Closed walks for free fermions on an open ladder of five rungs

Each site has one fermion mode, and the number of particles is free. Enclose the lowest eigenvalue E₀ of
  (a) H = (−c₁†c₂ + c₁†c₃ + c₂†c₄ − c₃†c₄ − c₃†c₅ − c₄†c₆ + c₅†c₆ − c₅†c₇ − c₆†c₈ − c₇†c₈ + c₇†c₉ + c₈†c₁₀ − c₉†c₁₀ + h.c.) + c₃†c₃ + c₄†c₄ + c₅†c₅ + c₆†c₆ + c₇†c₇ + c₈†c₈
  (b) H = (−3c₁†c₂ − c₁†c₃ − c₂†c₄ − 3c₃†c₄ − 3c₃†c₅ − 3c₄†c₆ − c₅†c₆ − 3c₅†c₇ − 3c₆†c₈ − 3c₇†c₈ − c₇†c₉ − c₈†c₁₀ − 3c₉†c₁₀ + h.c.)
  (c) H = (−3c₁†c₂ − c₁†c₃ − c₂†c₄ − 2c₃†c₄ − 2c₃†c₅ − 2c₄†c₆ − 2c₅†c₆ − 2c₅†c₇ − 2c₆†c₈ − 2c₇†c₈ − c₇†c₉ − c₈†c₁₀ − 3c₉†c₁₀ + h.c.)

Bounds, including intermediate ones, are rounded outwards (lower ones down, upper ones up). Percentages come from the rounded numbers as printed.

(a) Let T be the one-particle matrix. Filling its negative levels gives E₀ = (tr T − S)/2, with S = tr |T|. S is bounded through the traces of powers of T, which are sums over closed walks. Here tr T = 6. Applied to each site's unit vector, T, T² and T³ give
  site 1 (and 2, 9, 10, in another order): (0, −1, 1, 0, 0, 0, 0, 0, 0, 0), (2, 0, 1, −2, −1, 0, 0, 0, 0, 0), (1, −4, 6, −3, −2, 1, 1, 0, 0, 0)
  site 3 (and 4, 7, 8): (1, 0, 1, −1, −1, 0, 0, 0, 0, 0), (1, −2, 4, −2, −2, 0, 1, 0, 0, 0), (6, −3, 9, −8, −7, 0, 3, −1, 1, 0)
  site 5 (and 6): (0, 0, −1, 0, 1, 1, −1, 0, 0, 0), (−1, 0, −2, 0, 4, 2, −2, 0, −1, 0), (−2, 1, −7, 0, 10, 6, −7, 0, −2, 1)
Their squared norms add up to tr T² = 4·2 + 4·4 + 2·4 = 32, tr T⁴ = 4·10 + 4·30 + 2·30 = 220 and tr T⁶ = 4·68 + 4·250 + 2·244 = 1760. By Hölder's inequality, √((tr T²)³/tr T⁴) ≤ S ≤ √(n tr T²) for n sites. That is √(32³/220) ≤ S ≤ √(10·32), or 12.2043 ≤ S ≤ 17.8886.

By the rows' sums of absolute values, every level has a size x between 0 and 4. Sum over the levels a polynomial that is nonnegative there, and whose only odd power is x:
  (2x − 3)²(4 − x)(x + 7) = −4x⁴ + 139x² − 363x + 252, so S ≤ (−4·220 + 139·32 + 252·10)/363 = 6088/363 ≤ 16.7714
  (x² − 4x + 3)²(x² + 8x + 19) = x⁶ − 23x⁴ + 235x² − 384x + 171, so S ≤ (1760 − 23·220 + 235·32 + 171·10)/384 = 2965/192 ≤ 15.4428
  x(2x − 5)²(4 − x)(36x² + 324x + 845) = −144x⁶ + 4504x⁴ − 56325x² + 84500x, so S ≥ (144·1760 − 4504·220 + 56325·32)/84500 = 4096/325 ≥ 12.6030
Finally, E₀ = (6 − S)/2.

Hence −4.7214 ≤ E₀ ≤ −3.3015, a gap of 23% of the upper bound's depth below the spectrum's mean (at 3). Numerically (uncertified) E₀ ≈ −4.2701, so the upper bound has 68% of the slack.

(b) Here tr T = 0. Applied to each site's unit vector, T, T² and T³ give
  site 1 (and 2, 9, 10): (0, −3, −1, 0, 0, 0, 0, 0, 0, 0), (10, 0, 0, 6, 3, 0, 0, 0, 0, 0), (0, −36, −37, 0, 0, −21, −9, 0, 0, 0)
  site 3 (and 4, 7, 8): (−1, 0, 0, −3, −3, 0, 0, 0, 0, 0), (0, 6, 19, 0, 0, 12, 9, 0, 0, 0), (−37, 0, 0, −99, −96, 0, 0, −63, −9, 0)
  site 5 (and 6): (0, 0, −3, 0, 0, −1, −3, 0, 0, 0), (3, 0, 0, 12, 19, 0, 0, 12, 3, 0), (0, −21, −96, 0, 0, −91, −96, 0, 0, −21)
So tr T² = 4·10 + 4·19 + 2·19 = 154, tr T⁴ = 4·145 + 4·622 + 2·667 = 4402 and tr T⁶ = 4·3187 + 4·24436 + 2·27595 = 165682. By Hölder's inequality, √(154³/4402) ≤ S ≤ √(10·154), or 28.8042 ≤ S ≤ 39.2429.

Now x ≤ 7:
  (x − 3)²(7 − x)(x + 13) = −x⁴ + 118x² − 600x + 819, so S ≤ (−4402 + 118·154 + 819·10)/600 = 183/5 = 36.6
  (x² − 9x + 17)²(x² + 18x + 98) = x⁶ − 111x⁴ + 6051x² − 24786x + 28322, so S ≤ (165682 − 111·4402 + 6051·154 + 28322·10)/24786 = 5507/153 ≤ 35.9935
Finally, E₀ = −S/2.

Hence −17.9968 ≤ E₀ ≤ −14.4021, a gap of 25% of the upper bound's depth below the spectrum's mean (at 0). Numerically E₀ ≈ −17.8615, so the upper bound has 96% of the slack.

(c) Here tr T = 0. Applied to each site's unit vector, T, T² and T³ give
  site 1 (and 2, 9, 10): (0, −3, −1, 0, 0, 0, 0, 0, 0, 0), (10, 0, 0, 5, 2, 0, 0, 0, 0, 0), (0, −35, −24, 0, 0, −14, −4, 0, 0, 0)
  site 3 (and 4, 7, 8): (−1, 0, 0, −2, −2, 0, 0, 0, 0, 0), (0, 5, 9, 0, 0, 8, 4, 0, 0, 0), (−24, 0, 0, −39, −42, 0, 0, −24, −4, 0)
  site 5 (and 6): (0, 0, −2, 0, 0, −2, −2, 0, 0, 0), (2, 0, 0, 8, 12, 0, 0, 8, 2, 0), (0, −14, −42, 0, 0, −56, −42, 0, 0, −14)
So tr T² = 4·10 + 4·9 + 2·12 = 100, tr T⁴ = 4·129 + 4·186 + 2·280 = 1820 and tr T⁶ = 4·2013 + 4·4453 + 2·7056 = 39976. By Hölder's inequality, √(100³/1820) ≤ S ≤ √(10·100), or 23.4403 ≤ S ≤ 31.6228.

Now x ≤ 6:
  (2x − 5)²(6 − x)(x + 11) = −4x⁴ + 339x² − 1445x + 1650, so S ≤ (−4·1820 + 339·100 + 1650·10)/1445 = 8624/289 ≤ 29.8409
  (x² − 7x + 10)²(x² + 14x + 59) = x⁶ − 68x⁴ + 2211x² − 6860x + 5900, so S ≤ (39976 − 68·1820 + 2211·100 + 5900·10)/6860 ≤ 28.6175
  x(x − 4)²(6 − x)(7x² + 98x + 400) = −7x⁶ + 524x⁴ − 16192x² + 38400x, so S ≥ (7·39976 − 524·1820 + 16192·100)/38400 ≥ 24.6185
Finally, E₀ = −S/2.

Hence −14.3088 ≤ E₀ ≤ −12.3092, a gap of 16% of the upper bound's depth below the spectrum's mean (at 0). Numerically E₀ ≈ −13.9152, so the upper bound has 80% of the slack.